Grand potential of free fermions on the hexagonal close-packed lattice at T = 1/2

The infinite hexagonal close-packed lattice has sites A and B in each cell (r₁,r₂,r₃). The bonds are A–A(1,0,0), A–A(0,1,0), A–A(1,−1,0), A–B, A–B(1,0,0), A–B(0,1,0), A–B(0,0,−1), A–B(1,0,−1), A–B(0,1,−1), B–B(1,0,0), B–B(0,1,0), B–B(1,−1,0) and their translates, where a bare letter means cell 0. Spinless fermions hop with the one-particle matrix h, whose elements are −1 on every bond, with site energies −1 measured from the chemical potential. With Boltzmann's constant 1, bound W = −1/2 − T ln 2 − Ω, where Ω is the grand potential per site.

Bounds are rounded outwards (lower ones down, upper ones up), and the gaps between them come from the printed numbers.

Over h's eigenvalues ε, Ω = ⟨ε⟩/2 − T⟨ln 2cosh(ε/2T)⟩. So W is the mean of g(x) = (1/2) ln cosh(√x) over the spectrum of x = h². As a sum of T ln(1 + x/ν²) over Matsubara frequencies ν, g has derivatives of alternating sign. The largest absolute row sum of h is 13, so x ≤ 169.

Summing the squares in a row of hᵏ gives the diagonal of h²ᵏ.
h²: 13×1² = 13; h⁴: 13² + 12×6² + 6×4² + 2×3² + 18×2² + 18×1² = 805; h⁶: 85² + 12×60² + 6×36² + 2×27² + 18×24² + 12×18² + 6×15² + 12×9² + 18×6² + 6×5² + 36×3² + 6×2² + 18×1² = 77401.

For k = 0, 1, …, the moments mₖ = ⟨xᵏ⟩ begin 1, 13, 805, 77401, 8729365, 1073320753, 139528771009, 18861111796645. The means of (169 − x)xᵏ begin 156, 1392, 58644, 4351404, 401941932, 41862436248.

A Gauss, Radau or Lobatto rule replaces the spectrum by a few weighted nodes with the same moments up to order K, fixing none, one or both ends of x's range as nodes. The others are the roots of a polynomial that is orthogonal under the weight which vanishes at those ends. The rule integrates a Hermite interpolant of g, whose remainder has one sign, so rules with a node at 0 give lower bounds and the others upper bounds.
K = 1: Lobatto gives (12/13) g(0) + (1/13) g(169), so W ≥ 0.473.
   Gauss gives g(13), so W ≤ 1.457.
K = 2: Radau gives (636/805) g(0) + (169/805) g(805/13), so W ≥ 0.753.
   Radau gives 0.9745 g(116/13) + (53/2081) g(169) ≈ 1.119 + 0.157, so W ≤ 1.276.
K = 3: Lobatto gives 0.7276 g(0) + 0.26043 g(4887/116) + 0.01200 g(169) ≈ 0 + 0.7549 + 0.0738, so W ≥ 0.828.
   Gauss, from the roots of 53x² − 5578x + 29849, gives 0.9218 g(5.655) + 0.07819 g(99.59) ≈ 0.781 + 0.363, so W ≤ 1.144.
K = 4: Radau, from the roots of 29849x² − 4264495x + 86352002, gives 0.6363 g(0) + 0.31997 g(24.425) + 0.043775 g(118.4) ≈ 0 + 0.6798 + 0.2230, so W ≥ 0.902.
   Radau, from the roots of 50075x² − 4147129x + 18180803, gives 0.89393 g(4.644) + 0.099945 g(78.17) + 0.0061250 g(169) ≈ 0.6594 + 0.4072 + 0.0377, so W ≤ 1.105.

Gaps are relative to the last row's midpoint, W ≈ 1.02, and some odd K are skipped.
K | W ≥ | W ≤ | gap/W
5 | 0.936 | 1.073 | 13%
6 | 0.966 | 1.059 | 9.1%
7 | 0.981 | 1.047 | 6.5%
8 | 0.993 | 1.040 | 4.6%
10 | 1.004 | 1.029 | 2.5%
12 | 1.009 | 1.023 | 1.4%
14 | 1.0122 | 1.0193 | 0.70%
These rules and 14 exact moments took 0.4 s. The high-temperature series begins 13/4 − 805/24 + 77401/90 − 29679841/1008 ≈ −28615, with growing terms. At K = 8, knowing only x ≤ 338 gives W ≤ 1.044, and having no ceiling W ≤ 1.047, which multiply the gap by 1.1 and 1.1.

Now reverse the hopping's sign on the A–B(0,1,0) bonds.
h²: 13×1² = 13; h⁴: 13² + 5×6² + 8×4² + 21×2² + 20×1² = 581; h⁶: 61² + 2×56² + 52² + 6×48² + 4×32² + 28² + 2×24² + 5×20² + 4×18² + 2×16² + 2×15² + 8×12² + 14×9² + 18×6² + 5×4² + 42×3² + 6×2² + 22×1² = 40249.
The moments become 1, 13, 581, 40249, 3300949, 294014833, …, first differing at m₂. With the same K for both models, it takes K = 6 to prove that this lowers Ω, by W ≥ 1.072 against the old bound, W ≤ 1.059.